Casimir bounds for Fe₁₀Cu₄ as a gyroelongated hexagonal bipyramid

Sites 1, 4, 7, 10 are Cu²⁺ (s = 1/2); sites 2, 3, 5, 6, 8, 9, 11, 12, 13, 14 are Fe³⁺ (s = 5/2). H = Σ J Sᵢ·Sⱼ over 36 bonds (model values, cm⁻¹):
J = 60 on 1–2, 1–6, 1–7, 1–8, 1–13, 3–4, 3–10, 4–5, 4–10, 4–11, 4–13, 6–7, 7–8, 7–12, 7–14, 9–10, 10–11, 10–14
J = 20 on 2–3, 2–8, 2–9, 2–13, 3–9, 3–13, 5–6, 5–11, 5–12, 5–13, 6–12, 6–13, 8–9, 8–14, 9–14, 11–12, 11–14, 12–14
Bound E₀, the lowest of its 9.7×10⁸ energies, by splitting H into solvable pieces.

Bounds, including those in the coupled state's steps, are rounded outwards (lower ones down, upper ones up). Gaps, the slack and its shares come from the printed numbers.

If H is a sum of pieces, E₀ is at least the sum of their lowest eigenvalues. S(A) sums the spins on the sites A, so S(A)² = Σ s(s+1) + 2Σ Sᵢ·Sⱼ. Two such spins of sizes a and b, coupled to c (written a ⊗ b → c), have S(A)·S(B) = [c(c+1) − a(a+1) − b(b+1)]/2. Images are under the 4 symmetries generated by (1 4)(2 5)(3 6)(7 10)(8 11)(9 12) and (1 10)(2 9)(3 8)(4 7)(5 12)(6 11)(13 14).

Minimizing each bond, E₀ ≥ −16×60×(1/2)×(5/2 + 1) − 2×60×(1/2)×(1/2 + 1) − 18×20×(5/2)×(5/2 + 1) = −4920. That would need S₁₃·S(1…6) = −2×1.75 − 4×8.75 = −38.5, below its minimum −30.

A star is a site with some of its neighbours. A linear program shares the couplings among stars:
  10 S₁₃·S(1…6) ≥ −10×(5/2)×(11 + 1) = −300; likewise S₁₄·S(7…12)
  30 S₁·S(2,6,7,8,13) ≥ −30×(1/2)×(21/2 + 1) = −172.5; likewise S₄·S(3,5,10,11,13), S₇·S(1,6,8,12,14) and S₁₀·S(3,4,9,11,14)
  10 S₂·S(1,3,8,9,13) ≥ −10×(5/2)×(21/2 + 1) = −287.5; likewise S₅·S(4,6,11,12,13), S₉·S(2,3,8,10,14) and S₁₂·S(5,6,7,11,14)
  10 S₃·S(2,4,9,10,13) ≥ −10×(5/2)×(17/2 + 1) = −237.5; likewise S₆·S(1,5,7,12,13), S₈·S(1,2,7,9,14) and S₁₁·S(4,5,10,12,14)
  20 S₁·S(2,6,8,13) ≥ −20×(1/2)×(10 + 1) = −110; likewise S₄·S(3,5,11,13), S₇·S(6,8,12,14) and S₁₀·S(3,9,11,14)
Pairs in several pieces get their full J: 30 + 20 + 10 = 60 on 1–2, 1–6, 1–8, 1–13; 2×30 = 60 on 1–7; 2×10 = 20 on 2–3, 2–8, 2–9, 2–13, 3–13 (and pairs equivalent by symmetry). So E₀ ≥ −2×300 − 4×172.5 − 4×287.5 − 4×237.5 − 4×110 = −3830. No weights do better: ⟨Sᵢ·Sⱼ⟩ = −1.75 on 1–2; −1.25 on 1–6, 1–8, 1–13; −0.25 on 1–7; −6.25 on 2–3, 2–13; −7.5 on 2–8, 3–13; −7 on 2–9 (and images) obeys all such inequalities at this energy. But it makes S(2,3,9)² = 26.25 + 2×(−6.25 − 7 − 7.5) = −15.25, below its minimum 0.75.

Adding triangles:
  20 S₁·S(2,6,7,8,13) ≥ −20×(1/2)×(21/2 + 1) = −115; likewise S₄·S(3,5,10,11,13), S₇·S(1,6,8,12,14) and S₁₀·S(3,4,9,11,14)
  20 S₁·S(2,6,8,13) ≥ −20×(1/2)×(10 + 1) = −110; likewise S₄·S(3,5,11,13), S₇·S(6,8,12,14) and S₁₀·S(3,9,11,14)
  5 S(1,2,8)² ≥ 5×(1/2)×(3/2) = 3.75; likewise S(3,9,10)², S(4,5,11)² and S(6,7,12)²
  5 S(1,2,13)² ≥ 5×(1/2)×(3/2) = 3.75; likewise S(4,5,13)², S(7,12,14)² and S(9,10,14)²
  5 S(1,6,7)² ≥ 5×(3/2)×(5/2) = 18.75; likewise S(1,7,8)², S(3,4,10)² and S(4,10,11)²
  5 S(1,6,13)² ≥ 5×(1/2)×(3/2) = 3.75; likewise S(3,4,13)², S(7,8,14)² and S(10,11,14)²
  5 S(2,3,9)² ≥ 5×(1/2)×(3/2) = 3.75; likewise S(2,8,9)², S(5,6,12)² and S(5,11,12)²
  5 S(2,3,13)² ≥ 5×(1/2)×(3/2) = 3.75; likewise S(5,6,13)², S(8,9,14)² and S(11,12,14)²
Pairs in several pieces get their full J: 2×20 + 2×10 = 60 on 1–2, 1–6, 1–7, 1–8, 1–13; 2×10 = 20 on 2–3, 2–8, 2–9, 2–13, 3–13 (and pairs equivalent by symmetry). Subtract the squares' s(s+1) terms, 100×0.75 + 260×8.75 = 2350. So E₀ ≥ −4×115 − 4×110 + 4×3.75 + 4×3.75 + 4×18.75 + 4×3.75 + 4×3.75 + 4×3.75 − 2350 = −3100. Bicliques such as S(1,2)·S(8,13) gain nothing.

Any state's mean energy bounds E₀ from above. A collinear state with 4, 6, 8, 9, 10, 12, 13 down frustrates 1–2, 1–7, 2–3, 4–10, 4–13, 5–11, 6–12, 6–13, 7–14, 8–9, 9–10, 11–14 and gives −12×125 − 12×75 + 2×15 + 4×75 + 6×125 = −1320. In a coupled state Sᵢ acts as gᵢS(A) (projection theorem), with g = 1 at first. Joining A to B adds the energy K times the product S(A)·S(B), where K = Σ J gᵢgⱼ over the bonds between them:
  Align S(1,5,7) to 7/2: g = 1/7 for s = 1/2 and 5/7 for s = 5/2, inner bonds 60×0.25 = 15.
  Align S(2,3,14) to 15/2: g = 1/3, inner bonds 20×6.25 = 125.
  Align S(8,13) to 5: g = 1/2.
  Align S(10,12) to 3: g = 1/6 for s = 1/2 and 5/6 for s = 5/2.
  S₄ with S₁₁, 1/2 ⊗ 5/2 → 2: product (6 − 0.75 − 8.75)/2 = −1.75, K = 60, energy −105; g scales by (0.75 − 1.75)/6 = −1/6 and 7/6.
  S(4,11) with S(10,12), 2 ⊗ 3 → 3: product (12 − 6 − 12)/2 = −3, K = 60×(−1/6)×(1/6) + 60×(1/6)×(7/6) + 20×(5/6)×(7/6) = 265/9, energy −265/3; g scales by (6 − 3)/12 = 1/4 and 3/4.
  S(1,5,7) with S₆, 7/2 ⊗ 5/2 → 3: product (12 − 15.75 − 8.75)/2 = −6.25, K = 2×60×(1/7) + 20×(5/7) = 220/7, energy −1375/7; g scales by (15.75 − 6.25)/12 = 19/24 and 5/24.
  S(4,10,11,12) with S(8,13), 3 ⊗ 5 → 8: product (72 − 12 − 30)/2 = 15, K = 60×(−1/24)×(1/2) = −1.25, energy −18.75; g scales by (12 + 15)/72 = 3/8 and 5/8.
  S(2,3,14) with S₉, 15/2 ⊗ 5/2 → 5: product (30 − 63.75 − 8.75)/2 = −21.25, K = 3×20×(1/3) = 20, energy −425; g scales by (63.75 − 21.25)/30 = 17/12 and −5/12.
  S(1,5,6,7) with S(4,8,10,11,12,13), 3 ⊗ 8 → 5: product (30 − 12 − 72)/2 = −27, K = 6575/384, energy < −462.3; g scales by (12 − 27)/30 = −1/2 and 3/2.
  S(1,4…8,10,11,12,13) with S(2,3,9,14), 5 ⊗ 5 → 0: product (0 − 30 − 30)/2 = −30, K > 17.030, energy < −510.9.
So E₀ ≤ 15 + 125 − 105 − 265/3 − 1375/7 − 18.75 − 425 − 462.3 − 510.9 < −1666.7, with S = 0.

method | certified E₀ | relative gap to −1906.8
36 bonds | ≥ −4920.0 | 158%
+ 426 stars | ≥ −3830.0 | 101%
+ 24 triangles | ≥ −3100.0 | 63%
+ 36 bicliques | ≥ −3100.0 | 63%
+ mixtures of S(A)², S(B)², S(A)·S(B) on pairs, ≤ 6 connected sites, stars or bicliques (0.9 s) | ≥ −2054.7 | 7.8%
SDP, ⟨O†O⟩ ≥ 0 for O linear in the spins (28 moments, <0.1 s) | ≥ −2618.8 | 37%
SDP, O quadratic (1036 moments, 2 s) | ≥ −1968.6 | 3.2%
collinear | ≤ −1320.0 | 31%
coupled | ≤ −1666.7 | 13%
matrix-product state (80 multiplets kept, S = 3, 11 s) | ≤ −1906.8 | 0

Uncertified ⟨Sᵢ·Sⱼ⟩, averaged over images, in the matrix-product state (coupled state in brackets): 0.36 (0.30) on 1–2, −1.27 (−0.52) on 1–6, 0.23 (0.17) on 1–7, −1.31 (−1.15) on 1–8, −0.20 (−0.37) on 1–13, −0.03 (1.18) on 2–3, −5.17 (−4.18) on 2–8, −4.80 (−5.33) on 2–9, −6.35 (−5.87) on 2–13, −2.98 (−4.34) on 3–13. The last split's slack, −1906.8 + 3100 = 1193.2, divides among its pieces by how far their means in that state (from unrounded correlations) exceed their minima:
piece | mean | minimum | share with images
20 S₁·S(2,6,7,8,13) | −44 | −115 | 24%
20 S₁·S(2,6,8,13) | −48 | −110 | 21%
5 S(1,6,13)² | 47 | 3.75 | 14%
5 S(2,3,13)² | 38 | 3.75 | 11%
5 S(2,3,9)² | 31 | 3.75 | 9%
5 S(1,2,8)² | 30 | 3.75 | 9%
5 S(1,2,13)² | 29 | 3.75 | 8%
5 S(1,6,7)² | 27.8 | 18.75 | 3%
Rounding makes the shares total 99%.